Do the charges −1, −1.1 and 0.95 bind at masses 1, 1/2 and 1/4?

In the 3D continuum (ħ = 1), three particles with masses 1, 1/2 and 1/4 and charges −1, −1.1 and 0.95 have
H = p₁²/2 + p₂² + 2p₃² + 1.1/r₁₂ − 0.95/r₁₃ − 1.045/r₂₃.
E is the bottom of the spectrum at zero total momentum.

Final and intermediate bounds are rounded outwards (lower ones down, upper ones up), with their coefficients rounded in the safe direction. The percentage comes from the printed numbers.

1. The threshold. The atom 13 has reduced mass 0.2 and energy −0.09025 and the atom 23 has reduced mass 1/6 and energy −43681/480000, so binding means E < −43681/480000 ≈ −0.09100. Far away, particle 1 feels 0.15/r, so any binding has to come from short distances.

2. One exponential. Any state's mean energy bounds E from above. Put r₁₂ = x + y, r₁₃ = x + z, r₂₃ = y + z, with volume r₁₂r₁₃r₂₃ dx dy dz. For the weight exp(−αx − βy − γz), let Π = αβγ. In units of 1/Π³, the overlap (the integral of 1) is 2(α + β + γ)(αβ + αγ + βγ) − 4Π, and the integral of 1/r₁₂ is 2α²β² + (α + β + γ)Π. By parts, ψ = e^(−F) has ⟨p²⟩ = ⟨∇²F⟩/2. Between two exponentials with exponents a, b and a′, b′ at a particle, its p² gives (a + b)(a′ + b′) − (ab′ + a′b)(1 − cos θ), with θ the angle there, and the integral of 1 − cos θ₁ is 4α²(β + γ). Take ψ = exp(−r₁₂/2 − 13r₁₃/2).
ψ² has (α, β, γ) = (14, 1, 13), Π = 182 and overlap 2·28·209 − 4·182 = 10976. 1/r₁₂ gives 2·14² + 5096 = 5488, 1/r₁₃ gives 2·182² + 5096 = 71344 and 1/r₂₃ gives 2·13² + 5096 = 5434.
Then p₁² gives (1/2)·5488 + (13/2)·71344 = 466480, p₂² gives (1/2)·5488 = 2744 and p₃² gives (13/2)·71344 = 463736. The kinetic energy is (1/2)·466480 + 2744 + 2·463736 = 1163456 and the net attraction is −1.1·5488 + 0.95·71344 + 1.045·5434 = 67418.53.
Multiplying the exponents by λ gives ⟨H⟩ ≤ 106λ² − 6.1423λ. At λ ≈ 0.02897, E ≤ −6.1423²/(4·106) ≤ −0.08898. That is 2.2% above −43681/480000.

3. Two exponentials. Take ψ = φ + 0.8χ, with φ = exp(−r₁₂ − 15r₁₃) and χ = exp(−3r₁₃ − 13r₂₃).
φ² has (α, β, γ) = (32, 2, 30), Π = 1920 and overlap 2·64·1084 − 4·1920 = 131072. 1/r₁₂ gives 2·64² + 122880 = 131072, 1/r₁₃ gives 2·960² + 122880 = 1966080 and 1/r₂₃ gives 2·60² + 122880 = 130080.
Then p₁² gives 131072 + 15·1966080 = 29622272, p₂² gives 131072 and p₃² gives 15·1966080 = 29491200. The kinetic energy is (1/2)·29622272 + 131072 + 2·29491200 = 73924608 and the net attraction is −1.1·131072 + 0.95·1966080 + 1.045·130080 = 1859530.4.
φχ has (α, β, γ) = (19, 14, 31), Π = 8246 and overlap 2·64·1289 − 4·8246 = 132008. 1/r₁₂ gives 2·266² + 527744 = 669256, 1/r₁₃ gives 2·589² + 527744 = 1221586 and 1/r₂₃ gives 2·434² + 527744 = 904456. The three 1 − cos θ give 64980, 39200 and 126852.
Then p₁² gives 48·132008 − 3·64980 = 6141444, p₂² gives 13·132008 − 13·39200 = 1206504 and p₃² gives 240·132008 − 195·126852 = 6945780. The kinetic energy is (1/2)·6141444 + 1206504 + 2·6945780 = 18168786 and the net attraction is −1.1·669256 + 0.95·1221586 + 1.045·904456 = 1369481.62.
χ² has (α, β, γ) = (6, 26, 32), Π = 4992 and overlap 2·64·1180 − 4·4992 = 131072. 1/r₁₂ gives 2·156² + 319488 = 368160, 1/r₁₃ gives 2·192² + 319488 = 393216 and 1/r₂₃ gives 2·832² + 319488 = 1703936.
Then p₁² gives 3·393216 = 1179648, p₂² gives 13·1703936 = 22151168 and p₃² gives 3·393216 + 13·1703936 = 23330816. The kinetic energy is (1/2)·1179648 + 22151168 + 2·23330816 = 69402624 and the net attraction is −1.1·368160 + 0.95·393216 + 1.045·1703936 = 1749192.32.
Relative to φ², the other two have the weights 1.6·(960/4123)³ ≈ 0.02019732 and 0.64·(5/13)³ = 80/2197. The sums are about 138511 for the norm, 76818700 for the kinetic energy and 1950880 for the attraction.
Multiplying the exponents by λ gives ⟨H⟩ ≤ 554.61λ² − 14.084λ. At λ ≈ 0.01270, E ≤ −14.084²/(4·554.61) ≤ −0.08941.

Result: E ≤ −43681/480000, the threshold itself. The trial states reach only −0.08941, so they fail to prove binding. Their failure doesn't prove its absence.